Ten quantum particles joined as a tree with five leaves: bounds from springs

Ten distinguishable particles of mass 1 move in the three-dimensional continuum at zero total momentum. They are bonded along 1–2, 1–3, 1–5, 2–6, 2–9, 3–4, 6–7, 6–8, 9–10, and H = Σpᵢ²/2mᵢ + Σ_bonds v(r), with ħ = 1. Bound the ground-state energy E for v = −1/r and v = r.

Bounds are rounded outwards (lower ones down, upper ones up), and the constants in their formulas in the safe direction. Percentages come from the printed numbers.

If the kinetic energy is at least Σap², with each p conjugate to its bond, then E is at least the sum of the lowest levels e(a) of ap² + v. The naive split divides each particle's 1/2m equally among its bonds. Any springs kr²/2 on the bonds give a split that wastes nothing: if their ground state has ⟨r²⟩ = (3/2)D on a bond, then a = kD²/2 and p = Σₗ⟨rₗ·r⟩pₗ/⟨r²⟩ (optimized Hall–Post). In the tables D, a and e are rounded down in turn, and sums count each bond of a row. For k = 1 the normal modes' z = ω² solve (z − 1)(z⁸ − 17z⁷ + 116z⁶ − 408z⁵ + 790z⁴ − 834z³ + 450z² − 112z + 10) = 0, and are 0.208, 0.333, 0.639, 1, 1.70, 2.29, 3.08, 3.86, 4.90, so Σω = ΣD ≈ 11.58.
bonds | naive a | D | a
1–2 | 1/6 + 1/6 = 1/3 | 1.192908 | 0.711514
1–3 | 1/6 + 1/4 = 5/12 | 1.253996 | 0.786252
1–5 | 1/6 + 1/2 = 2/3 | 1.323350 | 0.875627
2–6 | 1/6 + 1/6 = 1/3 | 1.200818 | 0.720981
2–9 | 1/6 + 1/4 = 5/12 | 1.248500 | 0.779376
3–4 | 1/4 + 1/2 = 3/4 | 1.354921 | 0.917905
6–7, 6–8 | 1/6 + 1/2 = 2/3 | 1.325861 | 0.878953
9–10 | 1/4 + 1/2 = 3/4 | 1.354197 | 0.916924

For v = −1/r, scaling gives e(a) = −0.25/a. The best springs obey k ∝ 1/D^(3/2), solved by iteration (0.1 s) and rounded.
bond | naive e | e at k = 1 | tuned k | D | a | e
1–2 | −0.7500 | −0.3514 | 1 | 1.2174 | 0.7410 | −0.3374
1–3 | −0.6000 | −0.3180 | 0.8 | 1.4107 | 0.7960 | −0.3141
1–5 | −0.3750 | −0.2856 | 0.65 | 1.6226 | 0.8556 | −0.2922
2–6 | −0.7500 | −0.3468 | 0.96 | 1.2493 | 0.7491 | −0.3338
2–9 | −0.6000 | −0.3208 | 0.84 | 1.3679 | 0.7858 | −0.3182
3–4 | −0.3334 | −0.2724 | 0.56 | 1.7921 | 0.8992 | −0.2781
6–7 (×2) | −0.3750 | −0.2845 | 0.63 | 1.6554 | 0.8632 | −0.2897
9–10 | −0.3334 | −0.2727 | 0.57 | 1.7733 | 0.8962 | −0.2790
Summing over bonds gives E ≥ −4.4918 (naive), −2.7367 (k = 1) and −2.7322 (tuned k). Parabolas α + 0.027 kr²/2 that touch v lie above it, so envelope theory gives Σα + (3/2)Σω ≤ −3.6416 + 14.7743 × √0.027, and E ≤ −1.2139. A Gaussian with variances sD has ⟨H⟩ ≤ 3.6936/s − 5.8527/√s, so E ≤ −2.3184 at s = 1.59. Write it as exp(−ρ²/4s). Any function of this hyperradius ρ sees at most −0.54720∇² − 29.557/ρ in 27 dimensions, the operator that reproduces those terms, so E ≤ −2.3617. On a tree, a product of two-body ground states has no cross terms, so E ≤ 9 e(1) ≤ −2.2500.
Thus −2.7322 ≤ E ≤ −2.3617. Relative to the best upper bound, the three splits fall short by 90%, 16% and 16%, and the envelope misses by 49%. Tuning the springs closes 1% of the gap left at k = 1.

For v = r, scaling gives e(a) ≥ 2.3381 a^(1/3). The best springs obey k ∝ 1/√D, solved by iteration (0.1 s) and rounded.
bond | naive e | e at k = 1 | tuned k | D | a | e
1–2 | 1.621 | 2.08732 | 1 | 1.196458 | 0.715755 | 2.09146
1–3 | 1.746 | 2.15799 | 0.97 | 1.274621 | 0.787959 | 2.15955
1–5 | 2.042 | 2.23684 | 0.94 | 1.362751 | 0.872832 | 2.23446
2–6 | 1.621 | 2.09654 | 1 | 1.205280 | 0.726349 | 2.10173
2–9 | 1.746 | 2.15168 | 0.97 | 1.267920 | 0.779696 | 2.15197
3–4 | 2.124 | 2.27228 | 0.92 | 1.410608 | 0.915314 | 2.27014
6–7 (×2) | 2.042 | 2.23967 | 0.93 | 1.372897 | 0.876453 | 2.23754
9–10 | 2.124 | 2.27147 | 0.92 | 1.409765 | 0.914221 | 2.26923
Summing over bonds gives E ≥ 17.108 (naive), 19.75346 (k = 1) and 19.75362 (tuned k). Parabolas α + 0.678 kr²/2 that touch v lie above it, so envelope theory gives Σα + (3/2)Σω ≤ 6.970 + 16.946 × √0.678, and E ≤ 20.924. A Gaussian with variances sD has ⟨H⟩ ≤ 4.2365/s + 16.489 √s, so E ≤ 19.811 at s = 0.642. Functions of its hyperradius see at most −0.62763∇² + 3.2029 ρ in 27 dimensions, so E ≤ 19.803. On a tree, a product of two-body ground states has no cross terms, so E ≤ 9 e(1) ≤ 21.043, as e(1) ≤ 2.33811.
Thus 19.75362 ≤ E ≤ 19.803. Relative to the best upper bound, the three splits fall short by 14%, 0.25% and 0.25%, and the envelope misses by 5.7%. Tuning the springs closes under 1% of the gap left at k = 1.